Barta bounds for the 4dδ level of CB¹⁰⁺ at R = 0.8

An electron in ℝ³ has H = −½Δ − 6/r_A − 5/r_B in atomic units, with A and B fixed 0.8 apart. With ξ = (r_A+r_B)/0.8 and η = (r_B−r_A)/0.8, 4dδ is ρ²e^(2iφ)f(ξ)g(η), in cylindrical ρ and φ, where f has one node and g has no node. We enclose its energy E without any integral.

Bounds are rounded outwards (lower ones down, upper ones up). Gaps come from the printed bounds.

For E = −(25/8)p², 2r_Ar_B(H−E) acts on fg as the sum of
X = −(ξ²−1)∂² − 6ξ∂ + p²(ξ²−1) − 8.8ξ and Y = −(1−η²)∂² + 6η∂ + p²(1−η²) − 0.8η.
X's second eigenvalue α and Y's lowest β grow with p and cancel at 4dδ, so α + β ≥ 0 at some p proves E ≥ −(25/8)p². Barta's inequality, applied between the nodes, keeps them within the ranges of Xf/f and Yg/g for trial functions with the right numbers of nodes. These ratios have poles unless Xf and Yg vanish at the nodes.

From below, take p = 1.041, t = (ξ−1)/(ξ+1) in [0,1), and f = (ξ+1)^(1.227) e^(−1.041ξ)h(t). Then Xf/f has the term (2.082×4.227 − 8.8)ξ ≥ 0.000614, and the rest is −6.2356 − 3.9595t − [t(1−t)²h″ + (3 − 3.71t − 3.454t²)h′]/h. Put h = (t−0.5405)exp(∫v dt) with v = ℓ + (t−0.5405)(−0.011), where ℓ ≈ 0.0627 has the least degree that makes Xf vanish at 0.5405. That makes the rest
−0.8911 − 0.0066t + 0.0158t² − 0.0128t³ + 0.0018t⁴ − 0.0001t⁵,
whose turning and end values are −0.8911 at t = 0, −0.8920 at 0.35, −0.8919 at 0.58 and −0.8931 at 1. Adding the ξ term's 0.000614, α ≥ −0.893.
Put g = exp(∫v dη) with v = 0.139 + 0.157η. Then Yg/g = 1.0837 − 0.8η − 1.0837η² − (1−η²)(0.1763 + 0.0436η + 0.0246η²) + 6η(0.139 + 0.157η)
= 0.9074 − 0.0096η + 0.0100η² + 0.0436η³ + 0.0246η⁴,
whose turning and end values are 0.9080 at η = −1, 0.9108 at −0.48, 0.9062 at 0.20 and 0.9760 at 1. So β ≥ 0.906, α + β ≥ 0.013, and E ≥ −(25/8)(1.041)² ≥ −3.3866. Here and below, coefficients are shown rounded, but each step and value uses the exact ones.

From above, take p = 1.039, and f = (ξ+1)^(1.234) e^(−1.039ξ)h(t). Then Xf/f has the term (2.078×4.234 − 8.8)ξ ≤ −0.001748, and the rest is −6.2663 − 3.9908t − [t(1−t)²h″ + (3 − 3.688t − 3.468t²)h′]/h. Put h = (t−0.5417)exp(∫v dt) with v = ℓ + (t−0.5417)(−0.012), where ℓ ≈ 0.0678 has the least degree that makes Xf vanish at 0.5417. That makes the rest
−0.9511 + 0.0157t + 0.0187t² − 0.0149t³ + 0.0021t⁴ − 0.0001t⁵,
which runs from −0.9511 at t = 0 to −0.9297 at 1. Adding the ξ term's −0.001748, α ≤ −0.931.
Put g = exp(∫v dη) with v = 0.138 + 0.148η. Then Yg/g = 1.0795 − 0.8η − 1.0795η² − (1−η²)(0.1670 + 0.0408η + 0.0219η²) + 6η(0.138 + 0.148η)
= 0.9125 − 0.0128η − 0.0464η² + 0.0408η³ + 0.0219η⁴,
whose turning and end values are 0.8600 at η = −1, 0.9133 at −0.12, 0.8996 at 0.63 and 0.9160 at 1. So β ≤ 0.916, α + β ≤ −0.015, and E ≤ −(25/8)(1.039)² ≤ −3.3735.

At p = 1.041, α's floor −0.893 becomes −2.42 with the node 0.5405 at 0.5305, −2.01 with the node 0.5405 at 0.5505 and −0.896 without the coefficient −0.011. At p = 1.041, β's floor 0.906 becomes 0.14 without the coefficient 0.139 and −0.04 without the coefficient 0.157. Without (ξ+1)^(1.227), Xf/f would fall like −2.554ξ and give no bound.

Tuning p, the nodes and the polynomials in the two exponents, of the listed degrees in t and η, gives these bounds on E. It starts from a fit to the finite-difference results below. The slack is how far the floors lie under α and β at the true p.
degrees | lower | upper | gap/(−E) | slack under α, β | time
1, 0 | −3.81 | −3.30 | 15% | 0.004, 2 | 40 ms
1, 1 | −3.60 | −3.34 | 7.7% | 0.004, 0.9 | 60 ms
2, 2 | −3.3831 | −3.3806 | 0.074% | 0.0002, 0.004 | 50 ms
2, 3 | −3.38232 | −3.38166 | 0.020% | 0.0002, 0.0006 | 50 ms
3, 4 | −3.382164 | −3.382139 | 0.00074% | 1×10⁻⁶, 6×10⁻⁵ | 50 ms
4, 6 | −3.38215119 | −3.38215093 | 7.7×10⁻⁶% | <10⁻⁶, <10⁻⁶ | 80 ms

Finite differences, uncertified, give E ≈ −3.38215 and α = −β ≈ −0.9091, with f vanishing at t ≈ 0.541. At degree 2, the best Yg/g touches its floor at −1.00 (weight 0.12) and 0.19 (weight 0.88), the weights being the Lagrange multipliers of the search for the highest floor. As a distribution these have ⟨η⟩ = 0.05 and ⟨η²⟩ = 0.15, against the true 0.04 and 0.15.